Weighted clusters for a Kitaev–Heisenberg-type model on the hyperoctagon lattice, K = (1, 1), J = −0.3

Spins 1/2 with Pauli matrices σ = (X, Y, Z) sit on the infinite hyperoctagon lattice (the cubic three-coordinated net (10,3)-a). Its 3D cell has twelve sites (A1 to A12), and A11(−1,0,1) is A11 shifted by (−1,0,1) cells. Each cell's 18 bonds form two symmetry classes:
class 1, K₁ = 1: x-bonds A1–A9, A4–A5, A6–A7, A8–A11(−1,0,1); y-bonds A1–A2, A3–A8, A5–A12(0,1,0), A7–A10; z-bonds A2–A6, A3–A4, A9–A12(0,0,1), A10–A11 (making chains)
class 2, K₂ = 1: x-bonds A2–A3, A10–A12; y-bonds A4–A6(−1,0,0), A9–A11(0,−1,1); z-bonds A1–A8(0,−1,0), A5–A7(−1,1,0) (making dimers)
H = Σ K σᵞᵢσᵞⱼ + J Σ σᵢ·σⱼ counts each bond once, with J = −0.3. Here γ is the bond's own axis. Bound the ground-state energy per site, e.

Bounds are rounded outwards (lower ones down, upper ones up). Unless stated otherwise, gaps and percentages come from the printed numbers.

Let k₁, k₂ be the means of ⟨σᵞσᵞ⟩ over each class and c₁, c₂ those of ⟨σ·σ⟩ over each class. Then e = k₁ + 0.5 k₂ − 0.3 c₁ − 0.15 c₂. A symmetry that permutes the bonds' axes permutes X, Y and Z with them, by a rotation that includes time reversal if the permutation is odd. One bond is diagonal in Bell states, with levels −0.1, −1.3, 0.7, 0.7. Term by term, e ≥ −(3/2) × 1.3 = −1.9500.

Any state bounds e from above. These repeat a unit along the given cell vectors, perhaps with commuting or disjoint gates on top, so that interval arithmetic can evaluate them on the infinite lattice.
optimized unit | repeated by | e ≤
24 unentangled spins | (1,0,0) (0,2,0) (0,1,−1) | −0.6071
24 spins with 36 commuting gates exp(−iθSᶻSᶻ), one a bond, in local axes | (1,0,0) (0,2,0) (0,1,−1) | −0.8464
one 13-site and one 11-site cluster | (1,0,0) (0,2,0) (0,1,−1) | −0.8103
one 13-site and one 11-site cluster joined by three 4-site and four 3-site gates | (1,0,0) (0,2,0) (0,1,−1) | −0.8820

For Anderson's cluster bound, spread one cell's total couplings, 12 for k₁, 6 for k₂, −3.6 for c₁ and −1.8 for c₂, over the matching terms in a cluster, to make an operator W. Averaged over its symmetry copies, ⟨W⟩ = 12e in the ground state, so e ≥ λ/12 for its lowest eigenvalue λ. The weights can be tuned, and other terms added with weights that cancel over equivalent places, since neither changes that average. These are six of 42 clusters tried with tuned weights, each the best trade-off of bound and simplicity in its size range, except V, picked as a weaker contrast:
I, A1 with its three neighbours: A1, A8(0,−1,0), A2, A9
II, A1 with two of its three neighbours and four further sites: A1, A2, A9, A3, A11(0,−1,1), A6, A12(0,0,1)
III, A1 with its three neighbours and four further sites: A1, A8(0,−1,0), A2, A9, A3, A11(0,−1,1), A6, A12(0,0,1)
IV, A1 with its three neighbours and six further sites: A1, A8(0,−1,0), A2, A9, A3(0,−1,0), A11(−1,−1,1), A3, A11(0,−1,1), A6, A12(0,0,1)
V, a class-2 bond with its four neighbours and four further sites: A2, A3, A1, A4, A6, A8, A1(0,1,0), A4(1,0,0), A6(−1,0,0), A8(0,−1,0)
VI, A1 with its three neighbours and eight further sites: A1, A8(0,−1,0), A2, A9, A3(0,−1,0), A11(−1,−1,1), A3, A11(0,−1,1), A6, A12(0,0,1), A2(0,−1,0), A9(−1,0,0)

The table has certified lower bounds on e, with the number of free weights in brackets. The gap is from a row's best bound to the best trial state's energy, relative to that energy's magnitude, 0.8820.
cluster | sites | bonds by class | equal weights | tuned weights | added pair terms | added four-site terms | gap | seconds
I | 4 | 2+1 | −1.0890 | none free | −1.0890 (1) | none free | 23% | <0.1
II | 7 | 4+2 | −1.0697 | −1.0632 (2) | −1.0351 (13) | −1.0339 (31) | 17% | 0.4
III | 8 | 4+3 | −1.0900 | −1.0436 (4) | −1.0303 (23) | not run | 17% | 0.3
IV | 10 | 6+3 | −1.0557 | −1.0135 (6) | −0.9924 (33) | not run | 13% | 1
V | 10 | 4+5 | −1.1607 | −1.0588 (2) | −1.0463 (9) | not run | 19% | 0.8
VI | 12 | 6+5 | −1.0954 | −1.0126 (8) | −0.9917 (55) | not run | 12% | 17
On VI, tuned weights close 39% of the gap from −1.0954 and added pair terms 9.8%. The 8 sites of III beat the 10 of V by 0.016.

Number the sites of IV from 1 to 10. Each row's terms share its weight evenly.
for | terms | equal weight | mean in a ground state of that W | tuned weight
k₁ | 1–3, 1–4 | 4 | −0.422 | 7.06
k₁ | 2–5, 2–6 | 4 | −0.619 | 2.47
k₁ | 3–9, 4–10 | 4 | −0.619 | 2.47
k₂ | 1–2 | 2 | −0.422 | 3.53
k₂ | 3–7, 4–8 | 4 | −0.619 | 2.47
c₁ | 1–3, 1–4 | −1.2 | 0.375 | −2.07
c₁ | 2–5, 2–6 | −1.2 | 0.564 | −0.77
c₁ | 3–9, 4–10 | −1.2 | 0.564 | −0.76
c₂ | 1–2 | −0.6 | 0.375 | −1.04
c₂ | 3–7, 4–8 | −1.2 | 0.564 | −0.76
Equal weights let k₁ be −0.619 on 3–9 but −0.422 on the equivalent 1–3. Tuning gives these two terms the weights 1.2 and 3.5, and both means become −0.534 in a mixture of the tuned W's lowest states. With these rounded weights, interval Cholesky factorization proves W ≥ −12.1627, so e ≥ −1.0136. The table's −1.0135 comes from a separate certificate, with the weights tuned to seven decimals.

That optimum still tells apart operators that the lattice makes equivalent. Added terms equalize the sets (a), (b) and (c) in turn, each the best of up to four tried, using nine of the 27 further free weights.
set | added terms | mean just before its turn | weight
(a) | Z₁Z₅, Z₁Z₆ | −0.258 | 0.78
(a) | X₁X₇, Y₁Y₈ | −0.266 | 0.17
(a) | Z₂Z₄, Z₂Z₃ | −0.272 | −0.29
(a) | X₇X₉, Y₈Y₁₀ | −0.375 | −0.66
(b) | X₁X₅, Y₁Y₆ | 0.215 | −0.65
(b) | Z₁Z₇, Z₁Z₈ | 0.224 | −0.43
(b) | X₂X₃, Y₂Y₄ | 0.223 | 0.24
(b) | X₈X₁₀, Y₇Y₉ | 0.312 | 0.84
(c) | X₁X₆, Y₁Y₅ | −0.271 | 0.57
(c) | X₁X₈, Y₁Y₇ | −0.254 | 0.41
(c) | X₂X₄, Y₂Y₃ | −0.284 | −0.27
(c) | Z₇Z₉, Z₈Z₁₀ | −0.470 | −0.71
The ten earlier weights are now 7.61, 1.72, 2.67, 3.34, 2.66, −2.25, −0.23, −1.12, −0.82, −0.98. With this rounding, W ≥ −12.0412, so e ≥ −1.0035, a gain of 0.0101. With unrounded weights, the three steps bring 13%, 18% and 69% of the gain. The table's −0.9924 comes from a separate certificate, with all 33 free weights tuned to seven decimals.

The best lower bound is the table's entry for VI with added pair terms, whose certificate isn't printed. So −0.9917 ≤ e ≤ −0.8820, which is 0.2749 to 0.3846 below the unentangled state's −0.6071. Diagonalizing 12 sites with periods (1,0,0) (0,1,0) (0,0,1) gives an uncertified −0.8571, which the upper bound rules out for the infinite lattice.
uncertified mean | optimum of cluster VI | best trial state | difference × coefficient in e
k₁ | −0.5191 | −0.4713 | 0.0478
k₂ | −0.5169 | −0.4809 | 0.0180
c₁ | 0.4731 | 0.3634 | 0.0329
c₂ | 0.4806 | 0.4080 | 0.0109
The last column adds up to 0.1096, which differs from cluster VI's gap of 0.1097 owing to rounding.

Retuning cluster IV, without added terms, at other values of J gives these bounds, beside its uncertified means:
J | e ≥ | k₁ | k₂ | c₁ | c₂
−0.9 | −1.4947 | −0.47 | −0.47 | 0.59 | 0.59
−0.7 | −1.3228 | −0.49 | −0.49 | 0.56 | 0.56
−0.5 | −1.1620 | −0.52 | −0.52 | 0.52 | 0.52
−0.1 | −0.8800 | −0.55 | −0.55 | 0.42 | 0.42
0.1 | −1.0436 | −0.55 | −0.55 | −1.50 | −1.50
0.5 | −1.9571 | −0.54 | −0.54 | −1.53 | −1.53
Used as a trial state at another J, the original ground state has energy e + (c₁ + 0.5 c₂)(J + 0.3), which can't be below that row's bound. Since e ≤ −0.8820, J = −0.1 gives c₁ + 0.5 c₂ ≥ (−0.8800 + 0.8820)/0.2 ≥ 0.010 and J = −0.9 gives c₁ + 0.5 c₂ ≤ (−1.4947 + 0.8820)/(−0.6) ≤ 1.022.